Closed-form bounds for a ring of 12 sites in the Hubbard model

The 12 sites have one orbital each, and the 12 bonds are 1–2–…–12 and 1–12. The Hamiltonian is H = −t Σ hᵢⱼ + U Σ nᵢ↑nᵢ↓, where hᵢⱼ = Σσ (c†ᵢσ cⱼσ + h.c.) hops along a bond. Here t = 1 and U = 2.4, so energies are in units of t.

We bracket E₀, the lowest energy of this finite lattice model with 12 electrons, from the bond graph and its spectrum. Working figures are rounded, while bounds come from interval arithmetic.

Bounds are rounded outwards (lower ones down, upper ones up), and working figures to the nearest. Gaps and percentages come from the printed bounds.

The graph is bipartite, with the six sites 1, 3, 5, 7, 9 and 11 on one sublattice and six on the other, so by Lieb's theorem the ground state has spin 0. Its adjacency matrix A has two zero eigenvalues, and the others are ±x, where y = x² solves y⁵ − 12y⁴ + 54y³ − 112y² + 105y − 36 = 0. So x = 2, 1.7321 (twice) and 1 (twice). Dropping the repulsion gives E₀ ≥ −2Σx ≥ −14.929.

At half filling the repulsion equals 1.2Σ(nᵢ − 1)². Shared equally among each site's bonds, it leaves 12 dimers, whose lowest states are singlets at w/2 − √(w²/4 + 4), with w the mean of 2.4/degree over the two ends.

degrees | bonds | w | energy ≥
2 and 2 | 12 | 6/5 | −1.4881

These add up to −17.8572, worse than dropping the repulsion. Give each site all of its repulsion and half of each hop. Its d neighbours act as one orbital with hopping √d/2, so that star's lowest energy is 0.6 − √(0.36 + d). With 12 of degree 2, E₀ ≥ −12×0.9363 = −11.2356.

Langer and Mattis's bound splits H − 7.2 by spin, into two copies of Tσ + 0.6Σsᵢ(nᵢσ − ½), where Tσ is one spin's hopping and sᵢ = 2nᵢ,−σ − 1 = ±1 is conserved. With s the diagonal matrix of those signs, each is at least −½tr√(A² + 0.36 − 0.6(As + sA)). Changing sign on one sublattice reverses only the last term, so by concavity it can be dropped:
E₀ ≥ 7.2 − tr√(A² + 0.36) ≈ 7.2 − 2(2.0881 + 2×1.8331 + 2×1.1662) − 2×0.6 = −10.1734, and the certified bound is E₀ ≥ −10.174.

For upper bounds, let the two spins fill the negative levels of −A with opposite staggered potentials ±Δ. At Δ = 0.6, with ω = √(x² + Δ²), each eigenvalue ±x contributes −x²/ω to the hopping energy and Δ/ω to the total staggered moment.

x | eigenvalues | ω | x²/ω | Δ/ω
2.0000 | 2 | 2.0881 | 1.9156 | 0.2873
1.7321 | 4 | 1.8331 | 1.6367 | 0.3273
1.0000 | 4 | 1.1662 | 0.8575 | 0.5145
0.0000 | 2 | 0.6000 | 0.0000 | 1.0000

The hopping energy is −13.8080, and the moment per site is m = 0.49515. Each site's double occupancy is (1 − mᵢ²)/4, and uneven moments only lower the total, so this spin-density wave's repulsion is at most 7.2(1 − m²) ≈ 5.4348, and E₀ ≤ −8.373.

A product of singlets puts the two-electron ground state on 1–12, 2–3, 4–5, 6–7, 8–9 and 10–11 (1.2 − √5.44 = −1.1324 each). The other six bonds average to zero, so E₀ ≤ −6.794.

With the spin-density wave, −10.174 ≤ E₀ ≤ −8.373, a gap of 22% of that state's binding energy from separate sites. Redoing the closed-form constructions at other U gives:

U | E₀ ≥ | ≤ spin-density wave | ≤ product of singlets | gap to the best of these
0.5 | −13.736 | −13.477 | −10.593 | 1.9%
1 | −12.655 | −12.046 | −9.369 | 5.1%
2 | −10.807 | −9.337 | −7.416 | 16%
4 | −8.129 | −5.628 | −4.970 | 44%
8 | −5.185 | −2.952 | −2.832 | 76%
16 | −2.873 | −1.494 | −1.477 | 92%